Weighted clusters for the spin-1 Heisenberg model on the hyperhoneycomb lattice, J = (1, 0.3)

Spins 1 sit on the infinite hyperhoneycomb lattice (the three-coordinated net (10,3)-b). Its 3D cell has four sites (A1 to A4), and A2(0,1,0) is A2 shifted by (0,1,0) cells. Each cell's six bonds form two symmetry classes:
class 1, J₁ = 1: A1–A4, A2–A3 (making dimers)
class 2, J₂ = 0.3: A1–A2, A1–A2(0,1,0), A3–A4(0,0,−1), A3–A4(1,0,−1) (making chains)
H = Σ J Sᵢ·Sⱼ counts each bond once, with ħ = 1. Bound the ground-state energy per site, e.

Bounds are rounded outwards (lower ones down, upper ones up). Unless stated otherwise, gaps and percentages come from the printed numbers.

Let c₁, c₂ be the means of ⟨S·S⟩ over each class. Then e = 0.5 c₁ + 0.3 c₂. Adding angular momenta shows c₁ ≥ −2 on a bond and c₁ + c₂ ≥ −3 on a two-arm star (A1, A2, A4). Multiplying by 0.2 and 0.3 and summing gives e ≥ −1.3000.

Any state bounds e from above. These repeat a unit along the given cell vectors, perhaps with commuting or disjoint gates on top, so that interval arithmetic can evaluate them on the infinite lattice.
optimized unit | repeated by | e ≤
four unentangled spins | (1,0,0) (0,1,0) (0,0,1) | −0.8 + 10⁻⁶
four spins with 6 commuting gates exp(−iθSᶻSᶻ), one a bond, in local axes | (1,0,0) (0,1,0) (0,0,1) | −1.0202
one 8-site cluster | (1,1,−2) (1,0,0) (0,1,0) | −1.0501
one 8-site cluster joined by two 3-site and one 2-site gate | (1,0,0) (0,2,0) (0,1,−1) | −1.0657

For Anderson's cluster bound, spread one cell's total couplings, 2 for c₁ and 1.2 for c₂, over the matching terms in a cluster, to make an operator W. Averaged over its symmetry copies, ⟨W⟩ = 4e in the ground state, so e ≥ λ/4 for its lowest eigenvalue λ. The weights can be tuned, and other terms added with weights that cancel over equivalent places, since neither changes that average. These are six of 27 clusters tried with tuned weights, each the best trade-off of bound and simplicity in its size range, except III, picked as a weaker contrast:
I, A1 with its three neighbours: A1, A4, A2, A2(0,1,0)
II, a class-2 bond with three of its four neighbours: A1, A2, A3, A4, A1(0,−1,0)
III, a class-1 bond with its four neighbours: A1, A4, A2, A2(0,1,0), A3(0,0,1), A3(−1,0,1)
IV, a class-2 bond with its four neighbours and one further site: A1, A2, A3, A4, A1(0,−1,0), A2(0,1,0), A3(0,1,0)
V, A1 with its three neighbours and four further sites: A1, A4, A2, A2(0,1,0), A3, A3(0,1,0), A3(0,0,1), A3(−1,0,1)
VI, a class-1 bond with its four neighbours and four further sites: A1, A4, A2, A2(0,1,0), A3(0,0,1), A3(−1,0,1), A3, A2(0,0,1), A3(0,1,0), A2(−1,0,1)

The table has certified lower bounds on e, with the number of free weights in brackets. The gap is from a row's best bound to the best trial state's energy, relative to that energy's magnitude, 1.0657.
cluster | sites | bonds by class | equal weights | tuned weights | added pair terms | added four-site terms | gap | seconds
I | 4 | 1+2 | −1.1611 | none free | none free | none free | 9.0% | <0.1
II | 5 | 2+2 | −1.1738 | −1.1506 (2) | −1.1502 (8) | −1.1502 (9) | 7.9% | 0.2
III | 6 | 1+4 | −1.1611 | none free | none free | none free | 9.0% | 0.2
IV | 7 | 3+3 | −1.1577 | −1.1371 (4) | −1.1340 (24) | −1.1340 (62) | 6.4% | 3
V | 8 | 3+4 | −1.1662 | −1.1228 (2) | −1.1164 (10) | −1.1164 (16) | 4.8% | 1
VI | 10 | 5+4 | −1.1601 | −1.1166 (1) | −1.1164 (4) | not run | 4.8% | 10
On V, tuned weights close 43% of the gap from −1.1662, added pair terms 6.4% and added four-site terms none. The 5 sites of II beat the 6 of III by 0.0109.

Number the sites of V from 1 to 8. Each row's terms share its weight evenly.
for | terms | equal weight | mean in a ground state of that W | tuned weight
c₁ | 1–2 | 2/3 | −1.508 | 1.5
c₁ | 3–5, 4–6 | 4/3 | −1.874 | 0.5
c₂ | 1–3, 1–4 | 0.6 | −0.765 | 0.8
c₂ | 2–7, 2–8 | 0.6 | −1.168 | 0.4
Equal weights let c₁ be −1.874 on 3–5 but −1.508 on the equivalent 1–2. Tuning gives these two terms the weights 0.25 and 1.5, and both means become −1.725 in a mixture of the tuned W's lowest states. For total Sᶻ = 0, 1, 2, 3, 4, W's lowest levels are −4.4911, −4.4911, −4.4911, −4.2022, −3.8216, and no other sector goes below the least of them. With these rounded weights, interval Cholesky factorization proves W ≥ −4.4912, so e ≥ −1.1228.

That optimum still tells apart operators that the lattice makes equivalent. Added terms equalize the sets (a) and (b) in turn, each the best of up to four tried, using three of the eight further free weights.
set | added terms | mean just before its turn | weight
(a) | S·S on 3–4 | 0.655 | −0.08
(a) | S·S on 7–8 | 1.000 | 0.08
(b) | S·S on 1–5, 1–6 | 0.698 | −0.26
(b) | S·S on 1–7, 1–8 | 0.707 | 0.09
(b) | S·S on 2–3, 2–4 | 0.707 | 0.17
The four earlier weights are now 1.48, 0.52, 0.63, 0.57. With this rounding, W ≥ −4.4664, so e ≥ −1.1166, a gain of 0.0062. With unrounded weights, the two steps bring 95% and 5% of the gain. The table's −1.1164 comes from a separate certificate, with all ten free weights tuned to seven decimals.

The best lower bound is the table's entry for V with added pair terms, whose certificate isn't printed. So −1.1164 ≤ e ≤ −1.0657, which is 0.2657 to 0.3164 below the unentangled state's −0.8. Quantum Monte Carlo on 1024 sites at temperature 1/20 gives an uncertified −1.0786 ± 0.0002, 75% of the way from the lower bound to the upper.
uncertified mean | optimum of cluster V | best trial state | difference × coefficient in e
c₁ | −1.7155 | −1.7160 | −0.0003
c₂ | −0.8618 | −0.6926 | 0.0508
The last column adds up to 0.0505, which differs from cluster V's gap of 0.0507 owing to rounding.

Retuning cluster V, without added terms, at other values of J₂ gives these bounds, beside its uncertified means:
J₂ | e ≥ | c₁ | c₂
−0.3 | −1.0942 | −1.82 | 0.62
−0.1 | −1.0093 | −1.98 | 0.20
0.1 | −1.0101 | −1.98 | −0.22
0.5 | −1.3276 | −1.52 | −1.14
0.7 | −1.5675 | −1.38 | −1.25
1.1 | −2.0934 | −1.19 | −1.36
Used as a trial state at another J₂, the original ground state has energy e + (c₂)(J₂ − 0.3), which can't be below that row's bound. Since e ≤ −1.0657, J₂ = 0.7 gives c₂ ≥ (−1.5675 + 1.0657)/0.4 ≥ −1.255 and J₂ = 0.1 gives c₂ ≤ (−1.0101 + 1.0657)/(−0.2) ≤ −0.278.